Casimir inequalities for the spin-(1, ½) Heisenberg cross-coupled ladder

Each cell n ∈ ℤ has spins aₙ and bₙ of lengths 1 and ½ (ħ = 1), and

H = Σₙ [2 (aₙ·aₙ₊₁ + bₙ·bₙ₊₁) + aₙ·bₙ + aₙ·bₙ₊₁ + bₙ·aₙ₊₁].

Bound the ground-state energy per cell, e, in exact rationals by adding angular momenta.

Bounds and percentage ranges are rounded outwards (lower ends down, upper ends up), but a fraction's decimal after ≈ is rounded to the nearest. The gap and percentages come from the printed bounds.

Averaged over n, let x = ⟨aₙ·aₙ₊₁⟩, y = ⟨bₙ·bₙ₊₁⟩, z = ⟨aₙ·bₙ⟩ and u = ⟨aₙ·bₙ₊₁ + bₙ·aₙ₊₁⟩/2, so that e = 2x + 2y + z + 2u. A block here is two groups of spins, with one coupling inside each and one between them. The pairs in a group of total length A add up to [A(A + 1) − Σs(s + 1)]/2, and groups of lengths A ≥ B have a scalar product in [−B(A + 1), AB]. A block's lowest level, averaged over its images under the lattice's symmetries, is a linear inequality on the means, and a linear program combines these.

Single bonds give x ≥ −2, y ≥ −3/4, z ≥ −1 and u ≥ −1, so e ≥ −4 − 3/2 − 1 − 2 = −17/2 = −8.5.

Blocks of three spins:
- a₂·(a₁ + a₃) ≥ −1×(2 + 1), so x ≥ −3/2 (the last optimum had −2).
- (a₁ + b₁ + a₂)² ≥ 3/4 (spin ½ or more) puts its three pairs' sum at or above (3/4 − 2×2 − 3/4)/2, so x + z + u ≥ −2 (was −4).
- b₂·(b₁ + b₃) ≥ −½×(1 + 1), so y ≥ −1/2 (was −3/4).
- With a₂ + b₂ of length ½ or 3/2, 3 b₁·(a₂ + b₂) + a₂·b₂ is at least −9/4 − 1 = −13/4 or −15/4 + 1/2 = −13/4, so 3y + z + 3u ≥ −13/4 (was −25/4).
Then e = (3/2)x + (1/2)(x + z + u) + (1/2)y + (1/2)(3y + z + 3u) ≥ −9/4 − 1 − 1/4 − 13/8 = −41/8 = −5.125. An optimal point is x = −3/2, y = −1/2, z = 1/8, u = −5/8.

Blocks of four spins:
- With a₂ + b₂ of length ½ or 3/2, (a₁ + a₃)·(a₂ + b₂) + 2 a₂·b₂ is at least −3/2 − 2 = −7/2 or −9/2 + 1 = −7/2, so x + z + u ≥ −7/4 (was −2).
- b₂·(b₁ + a₃ + b₃) ≥ −½×(2 + 1), so 2y + u ≥ −3/2 (was −13/8).
Then e = x + (x + z + u) + (2y + u) ≥ −3/2 − 7/4 − 3/2 = −19/4 = −4.75. An optimal point is x = −3/2, y = −1/2, z = 1/4, u = −1/2.

Blocks of five spins:
- With a₂ + b₂ of length ½ or 3/2, 3 (a₂ + b₂)·(a₁ + b₁ + a₃) + 7 a₂·b₂ is at least −21/4 − 7 = −49/4 or −63/4 + 7/2 = −49/4, so 6x + 3y + 7z + 9u ≥ −49/4 (was −53/4).
Then e = (8/7)x + (1/7)(6x + 3y + 7z + 9u) + (1/7)y + (5/7)(2y + u) ≥ −12/7 − 7/4 − 1/14 − 15/14 = −129/28 ≈ −4.6071. An optimal point is x = −3/2, y = −1/2, z = 11/28, u = −1/2.

Blocks of six spins:
- With a₂ + b₂ of length ½ or 3/2, 3 (a₂ + b₂)·(a₁ + b₁ + a₃ + b₃) + 8 a₂·b₂ is at least −6 − 8 = −14 or −18 + 4 = −14, so 3x + 3y + 4z + 6u ≥ −7 (was −52/7).
Then e = (5/4)x + (1/4)(3x + 3y + 4z + 6u) + (1/4)y + (1/2)(2y + u) ≥ −15/8 − 7/4 − 1/8 − 3/4 = −9/2 = −4.5. An optimal point is x = −3/2, y = −1/2, z = 1/2, u = −1/2.

All two-group blocks of up to six among seven consecutive spins (ordered a₁, b₁, a₂, …), with 10 unknowns, stay at −9/2.

From above, take products of blocks in which two groups at full length are coupled to their least total spin. The projection theorem gives the moments, and a bond between blocks has their product. Periods of 1, 2, 3 and 4 cells were searched.
- Single spins, repeated every two cells: point a₁, b₁ up and a₂, b₂ down. Then x = −1, y = −1/4, z = 1/2 and u = −1/2, so e ≤ −3.
- Pairs: nothing lower was found.
- Up to four spins, repeated every four cells: couple a₁ + b₁ + a₃ (spin 5/2) with a₂ to total spin 3/2, pointing up, so that, for example, ⟨b₁·a₂⟩ = −7/10, ⟨a₁·a₂⟩ = −7/5, ⟨bᶻ₁⟩ = 21/50, ⟨aᶻ₁⟩ = 21/25 and ⟨aᶻ₂⟩ = −3/5; couple b₂ + a₄ + b₄ (spin 2) with b₃ to total spin 3/2, pointing down, so that, for example, ⟨b₃·a₄⟩ = −3/4, ⟨b₂·b₃⟩ = −3/8, ⟨aᶻ₄⟩ = −9/10, ⟨bᶻ₂⟩ = −9/20 and ⟨bᶻ₃⟩ = 3/10. Then x = (−2×7/5 − 2×189/250)/4 = −539/500, y = (−2×189/1000 − 2×3/8)/4 = −141/500, z = (2×1/2 + 27/100 + 63/250)/4 = 761/2000 and u = (−7/10 − 5×189/500 − 3/4 − 9/50)/8 = −11/25, so e ≤ −6439/2000 = −3.2195.

Numerically, weighted clusters of 10 spins certify e ≥ −4.124 (2 s for the best cluster tried), and a matrix-product state of bond dimension 32 certifies e ≤ −4.010 (0.9 s). The gap between the rational bounds −9/2 and −6439/2000 is 1.28, about 32% of |e| ≈ 4.010. By the numerical bounds, the rational lower bound's own error is 29 to 39% of that gap.

The matrix-product state has x = −1.346, y = −0.398, z = 0.434 and u = −0.478 (uncertified). Its excess over −9/2 is the sum of each inequality's slack times its multiplier:

inequality | slack | multiplier | product
x ≥ −3/2 | 0.154 | 5/4 | 0.193
3x + 3y + 4z + 6u ≥ −7 | 0.636 | 1/4 | 0.159
y ≥ −1/2 | 0.102 | 1/4 | 0.026
2y + u ≥ −3/2 | 0.226 | 1/2 | 0.113

These products, from the rounded means, add up to 0.491.

With coupling J on the z and u bonds, e = 2x + 2y + Jz + 2Ju. Other blocks then matter too:
- a₂·(a₁ + b₁ + a₃ + b₃) ≥ −1×(3 + 1), so x + u ≥ −2.
- b₂·(a₁ + b₁ + a₃ + b₃) ≥ −½×(3 + 1), so y + u ≥ −1.
- b₂·(a₁ + a₃) ≥ −½×(2 + 1), so u ≥ −3/4.
- With a₁ + a₂ of length 0, 1 or 2, 4 b₁·(a₁ + a₂) + a₁·a₂ is at least 0 − 2 = −2, −4 − 1 = −5 or −6 + 1 = −5, so x + 4z + 4u ≥ −5.
- With a₁ + a₂ + b₂ of length ½, 3/2 or 5/2, 3 b₁·(a₁ + a₂ + b₂) + a₁·a₂ + a₁·b₂ + a₂·b₂ is at least −9/4 − 2 = −17/4, −15/4 − 1/2 = −17/4 or −21/4 + 2 = −13/4, so x + 3y + 4z + 4u ≥ −17/4.

J | optimal x, y, z, u | e ≥
0 to 2 | −3/2, −1/2, 1/2, −1/2 | −4 − (1/2)J
2 to 8/3 | −5/4, −1/4, 1/2, −3/4 | −3 − J
8/3 to 8 | −5/8, 1/4, −11/32, −3/4 | −3/4 − (59/32)J